Band minimum with Rashba spin–orbit coupling, in a rectangular lattice with plane group pm

A spin-½ particle in the infinite plane has H = p² + 0.8 p₁σy − 0.8 p₂σx + V, where p₁ and p₂ are the components of −i∇ along ∇x and across it (on the side of ∇y), and

V = −0.6 C₁ + 0.6 C₂ + C₃
C₁ = cos y
C₂ = sin y
C₃ = cos x sin y

The coordinates are the phases bᵢ·r of the cell's reciprocal basis, so ∇² = ∂x² + 1.5∂y², with energies in units of ħ²b₁²/2m. Reciprocal vectors G = (h, j) have integer entries, and |G|² = h² + 1.5j². Bound its least energy E₁ over all Bloch vectors.

Bounds are rounded outwards (lower ones down, upper ones up), and squared distances are rounded up. Percentages come from the printed numbers.

Term by term V ≥ −(0.6×1 + 0.6×1 + 1×1) = −2.2, and subdividing the cell proves V ≥ v = −1.71. First bound E₀, the least energy of p² + V, whose eigenfunction is positive and so fully symmetric.

function | t = p² | mean square
f₁ = 1 | 0 | 1
f₂ = cos y | 1.5 | 1/2
f₃ = sin y | 1.5 | 1/2
f₄ = cos x sin y | 2.5 | 1/4
f₅ = cos 2y | 6 | 1/2
f₆ = sin 2y | 6 | 1/2
f₇ = cos x sin 2y | 7 | 1/4

C₁f₁ = f₂
C₂f₁ = f₃
C₃f₁ = f₄
Vf₁ = −0.6 f₂ + 0.6 f₃ + f₄
C₁f₂ = (1/2) f₁ + (1/2) f₅
C₂f₂ = (1/2) f₆
C₃f₂ = (1/2) f₇
Vf₂ = −0.3 f₁ − 0.3 f₅ + 0.3 f₆ + 0.5 f₇

Orthogonal to f₁ and f₂, p² + V ≥ t + v ≥ 1 − 1.71 = −0.71. So E = −0.711 is a lower bound if the Schur complement of p² + V − E on f₁ and f₂ is nonnegative. Each other function lowers that by at most the product of its couplings over t + v − E, which leaves [[a, b], [b, c]], with
a = 0.711 − 0.18/0.501 − 0.25/1.501 ≥ 0.1851
c = 1.1055 − 0.09/5.001 − 0.0625/6.001 ≥ 1.077
b = −0.3
As a > 0 and ac ≥ b², E₀ ≥ −0.711. From above, f₁ + u f₂ has energy (−0.6 u + 0.75 u²)/(1 + 0.5 u²), and u = 0.37 gives E₀ ≤ −0.111. More functions give −0.3335 ≤ E₀ ≤ −0.3334.

Without V the least energy is min [p² − 0.8 |p|] = −0.16, so E₁ ≥ −1.870. Multiplying the minimizing spinor plane wave by that eigenfunction gives E₁ ≤ E₀ − 0.16 ≤ −0.493. Completing squares, H = (p₁ + 0.4σy)² + (p₂ − 0.4σx)² − 0.32 + V. A gauge field, even a matrix one, can't bring the kinetic energy below that of the spinor's modulus, so this diamagnetic inequality gives E₁ ≥ E₀ − 0.32 ≥ −0.654. Or give a share s of p² to the spin terms and the rest to V, and add the two parts' least energies. These rows include the best of s = 0.1, 0.2, …, 0.9:

s | spin part ≥ | lattice part ≥ | E₁ ≥
0.3 | −0.534 | −0.460 | −0.994
0.5 | −0.320 | −0.598 | −0.918
0.7 | −0.229 | −0.808 | −1.037

V's symmetries, with the spin turned to match, and time reversal leave 1/4 of the zone, a quadrilateral with corners Γ = (0, 0), X = (1/2, 0), Y = (0, 1/2) and S = (1/2, 1/2). Keep 82 spinor waves, and use H ≥ p² − 0.8 |p| − 1.71 on the rest, with |p| ≥ |G| − max |k|, in a Schur complement at energy 0.7, to get a lower matrix. Cut the domain into cells, and let μ be the lower matrix's least eigenvalue at k, which is at most the lowest band there. For any point c, μ − |k − c|² is concave in k, so its least value at the corners bounds the whole cell. With rounded entries, eight triangles give E₁ ≥ −0.603:

corners | μ there | c | squared distance to c | least difference
Γ, (0, 1/4), (1/4, 1/4) | −0.492, −0.533, −0.567 | (0.18, 0.18) | 0.081, 0.040, 0.013 | −0.580
Γ, (1/4, 0), (1/4, 1/4) | −0.492, −0.558, −0.567 | (0.25, 0.14) | 0.092, 0.030, 0.019 | −0.588
(0, 1/4), Y, (1/4, 1/4) | −0.533, −0.522, −0.567 | (0.16, 0.34) | 0.038, 0.064, 0.021 | −0.588
(1/4, 0), X, (1/4, 1/4) | −0.558, −0.559, −0.567 | (0.37, 0.13) | 0.040, 0.043, 0.036 | −0.603
(1/4, 1/4), Y, (1/4, 1/2) | −0.567, −0.522, −0.567 | (0.21, 0.38) | 0.027, 0.066, 0.024 | −0.594
(1/4, 1/4), (1/4, 1/2), S | −0.567, −0.567, −0.548 | (0.34, 0.38) | 0.034, 0.030, 0.048 | −0.601
(1/4, 1/4), X, (1/2, 1/4) | −0.567, −0.559, −0.564 | (0.37, 0.13) | 0.036, 0.043, 0.039 | −0.603
(1/4, 1/4), (1/2, 1/4), S | −0.567, −0.564, −0.548 | (0.37, 0.35) | 0.030, 0.032, 0.051 | −0.599

Ritz's value at (11/32, 1/4), found by the bisection below, gives E₁ ≤ −0.571083. The slack is the distance to the best upper bound, as a share of E₀ − E₁ ≈ 0.238. Now bisect the worst cell repeatedly, each half keeping its parent's bound if that is better. Here the corner values and distances aren't rounded.

method | E₁ ≥ | slack | time
diamagnetic | −0.654 | 35% | –
sharing, s = 0.5 | −0.918 | 146% | –
two triangles | −0.681 | 46% | 12 ms
eight triangles | −0.602 | 13% | 69 ms
30 triangles | −0.5769 | 2.4% | 0.3 s
120 triangles | −0.57124 | 0.066% | 1.1 s
500 triangles | −0.571121 | 0.016% | 4.4 s

So −0.571121 ≤ E₁ ≤ −0.571083. At Γ the band is at least −0.492, so the minimum isn't there. The spin terms gain between 1.48 and 1.49 times what they do without V. At other couplings:

spin–orbit terms times | E₀ − E₁ | without V | a near-best k
0.5 | [0.059, 0.061] | 0.040 | (0.20, 0)
1 | [0.237, 0.238] | 0.160 | (0.34, 0.25)
1.5 | [0.535, 0.536] | 0.360 | (0.43, 0.50)